Sturmian bounds for Be₂H₃¹⁰⁺ as an evenly spaced chain

Nuclei 1–5, of charges 1, 4, 1, 4, 1, are fixed on the z axis at 0, 0.5, 1, 1.5 and 2. An electron in ℝ³, at distances r₁, …, r₅ from them, has H = −½Δ − 1/r₁ − 4/r₂ − 1/r₃ − 4/r₄ − 1/r₅ in atomic units. We enclose its ground energy E.

Bounds are rounded outwards (lower ones down, upper ones up), and the ratios Mv/v up for E's lower bound and down for its upper one. Gaps and percentages of −E come from the printed bounds.

The point group D∞h makes the sites within {1,5} and {2,4} equivalent. The table gives the distances Rᵢⱼ, the potential of the other charges Zⱼ, and ⟨H⟩ (rounded up) in each nucleus's own 1s orbital. Distances, overlaps and matrices are shown rounded, but used unrounded.
site | to 1 | to 2 | to 3 | to 4 | to 5 | Σ Zⱼ/Rᵢⱼ | 1s energy
1 | 0 | 0.5 | 1 | 1.5 | 2 | 12.2 | −7.62
2 | 0.5 | 0 | 0.5 | 1 | 1.5 | 8.67 | −16.4
3 | 1 | 0.5 | 0 | 0.5 | 1 | 18.0 | −9.12
Site 2 gives E ≤ −16.4, and merging all 11 units of charge gives E ≥ −60.5.

In the inner product of −½Δ + k²/2, k/rᵢ = Σₙ Pᵢₙ/n, where Pᵢₙ projects on the n² Sturmians of shell n about site i (hydrogen orbitals, all with exponent k). So H ≥ −k²/2 exactly when K = Σ ZᵢPᵢₙ/n is at most k (Birman–Schwinger). Past shell N, replacing 1/n by 1/(N+1) raises K and gives a lower bound on E, while replacing it by 0 gives an upper bound. As Σₙ Pᵢₙ = 1, either leaves a finite matrix.

For N = 1, K ≤ 5.5 + ½Σ ZᵢPᵢ₁, and that sum's nonzero eigenvalues are those of Mᵢⱼ = S(Rᵢⱼ)Zⱼ, with the overlap S(R) = (1+kR)e^(−kR). For a positive v, the top one lies between the least and greatest (Mv)ᵢ/vᵢ (Collatz–Wielandt). At k = 7.6, S(0.5) = 0.107, S(1) = 0.0043 and the rest are under 0.0005. Here are M, with its columns summed over equivalent sites, and a v:
M | 1,5 | 2,4 | 3 | v | Mv/v
1 | 1.000 | 0.430 | 0.004 | 1 | 1.865
2 | 0.108 | 4.017 | 0.107 | 2 | 4.125
3 | 0.009 | 0.859 | 1 | 1 | 2.727
So K ≤ 5.5 + 4.125/2 ≤ 7.6, and E ≥ −28.88.
For the upper bound, K ≥ Σ ZᵢPᵢ₁. At k = 4.5, S(0.5) = 0.343, S(1) = 0.061, S(1.5) = 0.0091 and S(2) = 0.0012. Here are M, with its columns summed over equivalent sites, and a v:
M | 1,5 | 2,4 | 3 | v | Mv/v
1 | 1.001 | 1.406 | 0.061 | 1 | 5.342
2 | 0.352 | 4.244 | 0.343 | 3 | 4.589
3 | 0.122 | 2.740 | 1 | 2 | 5.171
So K reaches 4.589 ≥ 4.5, and E ≤ −10.125.

More shells, with k tuned, give these bounds in interval arithmetic. Only functions invariant under D∞h are needed, as the ground state is positive.
N | functions | tail 11/(N+1) | lower | upper | gap/(−E) | time
1 | 3 | 11/2 | −28.4 | −10.5 | 103% | 20 ms
2 | 8 | 11/3 | −21.2 | −12.8 | 48% | 10 ms
3 | 16 | 11/4 | −19.0 | −15.1 | 22% | 10 ms
4 | 26 | 11/5 | −18.2 | −16.2 | 11% | 10 ms
6 | 54 | 11/7 | −17.66 | −17.02 | 3.7% | 20 ms
8 | 92 | 11/9 | −17.53 | −17.24 | 1.7% | 20 ms
12 | 198 | 11/13 | −17.462 | −17.365 | 0.56% | 50 ms
16 | 344 | 11/17 | −17.443 | −17.396 | 0.27% | 0.1 s
20 | 530 | 11/21 | −17.436 | −17.409 | 0.16% | 0.2 s
From N = 12 to 20 the gap falls like N^−2.5. The upper bound passes site 2's −16.4 by N = 6. An uncertified Ritz calculation in 251 Gaussians gives −17.425.

A cut only misprices the weight beyond it. Here, uncertified, are the N = 20 trial state's weights ⟨Pᵢₙ⟩ in percent, the Gaussians' ⟨1/rᵢ⟩ = −∂E/∂Zᵢ, and the same derivative of the N = 2 lower bound.
site | n=1 | 2 | 3 | 4 | 5 | n>5 | ⟨1/rᵢ⟩ | at N=2
1 | 3.2 | 15.0 | 23.4 | 16.2 | 10.7 | 31.5 | 1.20 | 2.14
2 | 42.5 | 13.7 | 13.1 | 12.5 | 7.3 | 10.9 | 2.52 | 3.89
3 | 29.6 | 31.9 | 27.6 | 1.0 | 4.5 | 5.4 | 2.38 | 2.52
So ⟨−½Δ⟩ ≈ −17.42 + 2×1.20 + 8×2.52 + 2.38 ≈ 7.5. Cutting only some sites from 20 shells to 2 drops the lower bound from −17.44 to −19.49 for {2,4} (12% of −E), −18.30 for {1,5} (4.9%) and −17.53 for {3} (0.52%).

Changing the charge of {3}, at N = 20:
charge | E
0.25 | [−15.728, −15.698]
0.5 | [−16.282, −16.253]
0.75 | [−16.851, −16.823]
1 | [−17.436, −17.409]
1.25 | [−18.039, −18.013]
1.5 | [−18.662, −18.637]
E is concave in it, with slope −⟨1/r₃⟩. So the chords from 1 to 0.5 and 1.5 prove 2.2 ≤ ⟨1/r₃⟩ ≤ 2.51.